Density-matrix bounds for NPS as N–P–S bends, (6e, 5o)

The model geometry is linear, with these bond lengths in Å: P–N 1.50; P–S 1.89. From there the angle N–P–S is set to θ = 105°, 120°, 135°, 150°, 165° and 180°. At each point H is the Coulomb Hamiltonian of 6 electrons in the 5 natural orbitals of a ¹A′ CASSCF/cc-pVDZ solution, with 16 inner orbitals (13 a′, 3 a″) kept full. This finite model is defined by its integrals in double precision, and its lower bounds say nothing about the continuum.

Orbitals at 165° (Cs labels; main atomic weights):
1 (a′): on N; N 2s 63%, N 2p 26%
2 (a″): π(P–N); N 2p 61%, P 3p 31%
3 (a′): in-plane π(P–N); N 2p 55%, P 3p 29%
4 (a′): in-plane π*(P–N); N 2p 43%, P 3p 35%
5 (a″): π*(P–N, P–S); P 3p 48%, N 2p 38%

E(θ) is H's lowest singlet eigenvalue, in millihartree (mEh) from −792.621 hartree. The correlation energy will mean its depth below the restricted Hartree–Fock solution of H that is reached from Φ, the closed-shell determinant of these orbitals with most weight in that state. How do the lower bounds hold up along this path, and do MP2 or coupled cluster fall below them?

Energy bounds are rounded outwards (lower ones down, upper ones up), and MP2, CCSD and CCSD(T) energies towards E. The bounds' gaps, and the percentages that follow, come from the printed numbers.

⟨H⟩ is linear in the one- and two-electron density matrices (the moments), so its minimum under conditions that every state obeys is a lower bound, here certified in interval arithmetic. The minimizing moments are called the optimum. With annihilators a, occupations n = a†a and their total N, ⟨B†B⟩ ≥ 0 for any linear combination B of monomials aa (D), a†a† (Q) or a†a (G). For aaa (T1) or a†aa (T2), the three-electron terms cancel in ⟨B†B + BB†⟩ ≥ 0. The moments are spin-invariant, and obey the sum rules ⟨X(N − 6)⟩ = ⟨XS_z⟩ = 0 for X = 1 or a†a.

Full CI gives the trial state Ψ (¹A′), which is numerically exact, so the gaps below are the lower bounds' own slack.
θ | natural occupations | weight of Φ | correlation energy | E ≤
105° | 1.99 1.91 1.87 0.14 0.09 | 0.89 | 79.2 | −32.202
120° | 1.99 1.91 1.85 0.16 0.09 | 0.88 | 94.9 | −60.261
135° | 1.99 1.91 1.86 0.14 0.09 | 0.89 | 98.0 | −79.360
150° | 1.99 1.92 1.89 0.12 0.08 | 0.90 | 95.8 | −88.995
165° | 1.99 1.92 1.91 0.09 0.08 | 0.92 | 90.8 | −91.388
180° | 1.99 1.93 1.93 0.08 0.08 | 0.93 | 85.4 | −89.348

Lower bounds, with each gap as a share of the correlation energy:
θ | DQ | DQG | DQG+T1 | DQG+T1+T2
105° | −284 (318%) | −38.29 (7.7%) | −35.08 (3.6%) | −32.952 (0.95%)
120° | −318 (272%) | −66.45 (6.5%) | −63.32 (3.2%) | −61.158 (0.95%)
135° | −331 (257%) | −84.83 (5.6%) | −82.34 (3.0%) | −80.312 (0.97%)
150° | −332 (254%) | −93.75 (5.0%) | −91.79 (2.9%) | −89.952 (1.0%)
165° | −323 (255%) | −95.41 (4.4%) | −93.94 (2.8%) | −92.321 (1.0%)
180° | −311 (260%) | −92.56 (3.8%) | −91.74 (2.8%) | −90.269 (1.1%)
mean seconds | 0.04 | 0.07 | 0.1 | 0.3

Next is the DQG optimum, uncertified. An eigenvalue is the least value of a condition's mean square over B with coefficients of norm 1 (– if above −10⁻⁵).
θ | DQG gap | largest difference from Ψ's occupations | T1 eigenvalue | T2 eigenvalue | gap closed by T1
105° | 6.088 | 0.015 | −0.015 | −0.021 | 53%
120° | 6.189 | 0.017 | −0.015 | −0.022 | 51%
135° | 5.47 | 0.015 | −0.010 | −0.016 | 46%
150° | 4.755 | 0.012 | −0.0064 | −0.011 | 41%
165° | 4.022 | 0.010 | −0.0044 | −0.0078 | 37%
180° | 3.212 | 0.0071 | −0.0043 | −0.0057 | 26%

At 105°, Ψ has the leading weights |22200⟩ 0.893, |22020⟩ 0.036, |21111⟩ 0.036 (digits are occupations of that point's natural orbitals, in order). The DQG optimum violates T2, for example on orbitals 2 [π(P–N)], 3 [in-plane π(P–N)] and 5 [π*(P–N, P–S)]. Take B₁ = a†₅↓a₅↑a₂↑ and B₂ = a†₃↓a₃↑a₂↑ (braces are anticommutators).
rounded mean of | Ψ | DQG
{B₁†, B₁} = n₂↑n₅↑(1−n₅↓) + (1−n₂↑)(1−n₅↑)n₅↓ = n₅↓ + n₂↑n₅↑ − n₂↑n₅↓ − n₅↑n₅↓ | 0.005 | 0.003
{B₂†, B₂} = n₂↑n₃↑(1−n₃↓) + (1−n₂↑)(1−n₃↑)n₃↓ | 0.008 | 0.001
{B₁†, B₂} = [n₂↑ + (1−n₂↑)]a†₃↓a†₅↑a₅↓a₃↑ = a†₃↓a†₅↑a₅↓a₃↑ | 0.006 | 0.010
In the last column the cross term's size exceeds the Cauchy–Schwarz limit √(0.003×0.001) = 0.002. For B = B₁ − B₂, ⟨B†B + BB†⟩ = 0.003 + 0.001 − 2×0.010 = −0.016, against 0.001 in Ψ. Alone, this 2×2 block, the better of two tried, gives E ≥ −37.60, closing 11% of the gap.

At 120°, where the DQG gap is largest in mEh, Ψ has the leading weights |22200⟩ 0.882, |22020⟩ 0.050, |21111⟩ 0.034. The DQG optimum violates T2, for example on orbitals 2 [π(P–N)], 3 [in-plane π(P–N)] and 5 [π*(P–N, P–S)]. Take B₁ = a†₅↓a₅↑a₂↑ and B₂ = a†₃↓a₃↑a₂↑.
rounded mean of | Ψ | DQG
{B₁†, B₁} = n₂↑n₅↑(1−n₅↓) + (1−n₂↑)(1−n₅↑)n₅↓ = n₅↓ + n₂↑n₅↑ − n₂↑n₅↓ − n₅↑n₅↓ | 0.006 | 0.004
{B₂†, B₂} = n₂↑n₃↑(1−n₃↓) + (1−n₂↑)(1−n₃↑)n₃↓ | 0.006 | 0.000
{B₁†, B₂} = [n₂↑ + (1−n₂↑)]a†₃↓a†₅↑a₅↓a₃↑ = a†₃↓a†₅↑a₅↓a₃↑ | 0.006 | 0.010
In the last column B₂ has a mean square of about zero, which by Cauchy–Schwarz leaves no room for such a cross term. For B = B₁ − B₂, ⟨B†B + BB†⟩ = 0.004 + 0.000 − 2×0.010 = −0.016, against 0.000 in Ψ. Alone, this 2×2 block gives E ≥ −65.73, closing 12% of the gap.

That optimum also violates T1, for example on orbitals 3 [in-plane π(P–N)], 4 [in-plane π*(P–N)] and 5 [π*(P–N, P–S)]. Take B₁ = a₅↓a₄↑a₃↑ and B₂ = a₅↑a₄↑a₃↓.
rounded mean of | Ψ | DQG
{B₁†, B₁} = n₃↑n₄↑n₅↓ + (1−n₃↑)(1−n₄↑)(1−n₅↓) = 1 − n₃↑ − n₄↑ − n₅↓ + n₃↑n₄↑ + n₃↑n₅↓ + n₄↑n₅↓ | 0.006 | 0.006
{B₂†, B₂} = n₃↓n₄↑n₅↑ + (1−n₃↓)(1−n₄↑)(1−n₅↑) | 0.006 | 0.000
{B₁†, B₂} = [n₄↑ + (1−n₄↑)]a†₃↑a†₅↓a₅↑a₃↓ = a†₃↑a†₅↓a₅↑a₃↓ | 0.006 | 0.010
In the last column B₂ has a mean square of about zero, which by Cauchy–Schwarz leaves no room for such a cross term. For B = B₁ − B₂, ⟨B†B + BB†⟩ = 0.006 + 0.000 − 2×0.010 = −0.014, against 0.000 in Ψ. Alone, this 2×2 block gives E ≥ −65.96, closing 7.9% of the gap.

At 165°, Ψ has the leading weights |22200⟩ 0.916, |22020⟩ 0.028, |21111⟩ 0.028. The DQG optimum violates T2, for example on orbitals 2 [π(P–N)], 3 [in-plane π(P–N)] and 5 [π*(P–N, P–S)]. Take B₁ = a†₃↓a₃↑a₂↑ and B₂ = a†₅↓a₅↑a₂↑.
rounded mean of | Ψ | DQG
{B₁†, B₁} = n₂↑n₃↑(1−n₃↓) + (1−n₂↑)(1−n₃↑)n₃↓ = n₃↓ + n₂↑n₃↑ − n₂↑n₃↓ − n₃↑n₃↓ | 0.0065 | 0.0052
{B₂†, B₂} = n₂↑n₅↑(1−n₅↓) + (1−n₂↑)(1−n₅↑)n₅↓ | 0.0032 | 0.0029
{B₁†, B₂} = [n₂↑ + (1−n₂↑)]a†₃↑a†₅↓a₅↑a₃↓ = a†₃↑a†₅↓a₅↑a₃↓ | 0.0045 | 0.0062
In the last column the cross term's size exceeds the Cauchy–Schwarz limit √(0.0052×0.0029) = 0.0039. For B = B₁ − B₂, ⟨B†B + BB†⟩ = 0.0052 + 0.0029 − 2×0.0062 = −0.0043, against 0.0007 in Ψ. Alone, this 2×2 block gives E ≥ −95.29, closing 3.0% of the gap.

That optimum also violates T1, for example on orbitals 2 [π(P–N)], 3 [in-plane π(P–N)], 4 [in-plane π*(P–N)] and 5 [π*(P–N, P–S)]. Take B₁ = a₄↑a₂↓a₂↑ and B₂ = a₅↓a₃↑a₂↑.
rounded mean of | Ψ | DQG
{B₁†, B₁} = n₂↑n₂↓n₄↑ + (1−n₂↑)(1−n₂↓)(1−n₄↑) = 1 − n₂↑ − n₂↓ − n₄↑ + n₂↑n₂↓ + n₂↑n₄↑ + n₂↓n₄↑ | 0.0501 | 0.0561
{B₂†, B₂} = n₂↑n₃↑n₅↓ + (1−n₂↑)(1−n₃↑)(1−n₅↓) | 0.0079 | 0.0062
{B₁†, B₂} = [n₂↑ + (1−n₂↑)]a†₂↓a†₄↑a₅↓a₃↑ = a†₂↓a†₄↑a₅↓a₃↑ | 0.0173 | 0.0203
In the last column the cross term's size exceeds the Cauchy–Schwarz limit √(0.0561×0.0062) = 0.0186. For B = B₁ − 3B₂, ⟨B†B + BB†⟩ = 0.0561 + 9×0.0062 − 6×0.0203 = −0.0099, against 0.0174 in Ψ. Alone, this 2×2 block gives E ≥ −95.37, closing 1.0% of the gap.

MP2, CCSD (iterated from the CISD amplitudes) and CCSD(T) are floating-point values for the same H, on the restricted Hartree–Fock solution that Φ relaxes to.
θ | HOMO–LUMO gap (hartree) | MP2 | CCSD | CCSD(T)
105° | 0.50 | 0.9 | −27.4 | −30.46
120° | 0.49 | −31.1 | −56.2 | −58.80
135° | 0.51 | −58.9 | −76.7 | −77.86
150° | 0.55 | −74.0 | −87.03 | −87.53
165° | 0.60 | −78.9 | −89.78 | −90.11
180° | 0.64 | −78.8 | −87.87 | −88.19
All the values shown lie above the upper bounds, and so above E.

One point's lower bound and another's upper bound enclose E(180°) − E(165°), which the trial energies put at 2.04.
conditions | at least | at most | width over that
DQG | −92.56 − (−91.388) = −1.172 | −89.348 − (−95.41) = 6.062 | 355%
DQG+T1 | −91.74 − (−91.388) = −0.352 | −89.348 − (−93.94) = 4.592 | 242%
DQG+T1+T2 | −90.269 − (−91.388) = 1.119 | −89.348 − (−92.321) = 2.973 | 91%
DQG+T1+T2 proves that 165° is the lowest of these points in this orbital space, whereas DQG+T1 cannot rule out 150° or 180°.